Inner projections for two electrons on a sphere around a magnetic monopole, with screened Coulomb repulsion

Two electrons on a sphere that is pierced evenly by three flux quanta have H = ½(π₁² + π₂²) + V, with V = 8/(r + r³) along the chord r, for unit radius. The π are kinetic momenta, every Landau level is kept, and there is no Zeeman term. E is the lowest level with total angular momentum 0, whose states are spatially antisymmetric.

Bounds are rounded outwards (lower ones down, upper ones up). Gaps come from the printed numbers.

Write the state as f(r) times the free state in the lowest Landau level. On f, H = 3/2 + K + V, and means ⟨…⟩ have the weight r⁷ on [0, 2]. Here Krᵏ = ¼k(k + 8) rᵏ − k(k + 6) rᵏ⁻², so Kr = −7/r + (9/4)r and Kr² = −16 + 5r². Its levels are 0, 5, 12, … ⟨Krᵏ⟩ = 0 and ⟨r⟩ = 16/9 give ⟨r⁻¹⟩ = 4/7, ⟨r²⟩ = 16/5, ⟨r³⟩ = 64/11, ⟨r⁴⟩ = 32/3, ⟨r⁵⟩ = 256/13, ⟨r⁶⟩ = 256/7 and ⟨r⁷⟩ = 1024/15.

Schwarz's inequality gives V ≥ |g⟩⟨g|/⟨g²/V⟩ for any g. Choosing g = (K − ε)f makes this weaker repulsion solvable: it lifts as many of K's levels above ε as the quadratic form G = ⟨fg⟩ + ⟨g²/V⟩ has negative directions. Try f = 1 + (8/7)r, with Kf = −8/r + (18/7)r and 1/V = (r + r³)/8:
⟨f²⟩ = ⟨1 + (16/7)r + (64/49)r²⟩ = 1 + 256/63 + 1024/245 = 20381/2205
⟨f Kf⟩ = ⟨−8/r − 64/7 + (18/7)r + (144/49)r²⟩ = −32/7 − 64/7 + 32/7 + 2304/245 = 64/245
⟨(r + r³)f²⟩ = ⟨r + (16/7)r² + (113/49)r³ + (16/7)r⁴ + (64/49)r⁵⟩ = 16/9 + 256/35 + 7232/539 + 512/21 + 16384/637 = 22895344/315315
⟨(r + r³)f Kf⟩ = ⟨−8 − (64/7)r − (38/7)r² − (304/49)r³ + (18/7)r⁴ + (144/49)r⁵⟩ = 2389448/315315
⟨(r + r³)(Kf)²⟩ = ⟨64/r + (160/7)r − (1692/49)r³ + (324/49)r⁵⟩ = 256/7 + 2560/63 − 108288/539 + 82944/637 = 410624/63063.
So G ≈ 1.07514 − 11.1376ε + 9.07638ε², negative from 0.106 to 1.121. Hence E − 3/2 ≥ 1.121.

At ε = 1.121, one level must be lifted:
f = 1 + 2.3r − 0.19r²
g = −16.1/r + 1.919 + 2.5967r − 0.73701r²
⟨fg⟩ ≈ ⟨−16.1/r − 35.111 + 10.0694r + 4.87079r² − 2.188496r³ + 0.1400319r⁴⟩ ≈ −22.0627
⟨g²/V⟩ ≈ ⟨32.40125/r − 7.723975 + 22.40985r − 3.511743r² − 9.502122r³ + 3.733784r⁴ + 0.5571738r⁵ − 0.4784485r⁶ + 0.06789797r⁷⟩ ≈ 22.0448.
G ≈ −0.0179 < 0, so E − 3/2 ≥ 1.121. Bazley's projection on 1, 2, 4, 8 and 16 of K's eigenfunctions gives 1.053, 1.1166, 1.12178, 1.1218939 and 1.121894961.

Building f from the first n of 1, r, r², …, with Rayleigh–Ritz in the same, encloses E − 3/2. Gaps are relative to V's shift of this level, about 1.12.
n | lower | upper | gap | time
2 | 1.12148 | 1.12198 | 0.045% | 40 ms
3 | 1.1218927 | 1.1218955 | 0.00025% | 9 ms
4 | 1.1218932 | 1.1218953 | 0.00019% | 10 ms
6 | 1.1218949683 | 1.1218949721 | 3.4×10⁻⁷% | 20 ms
So 2.6218949683 ≤ E ≤ 2.6218949721.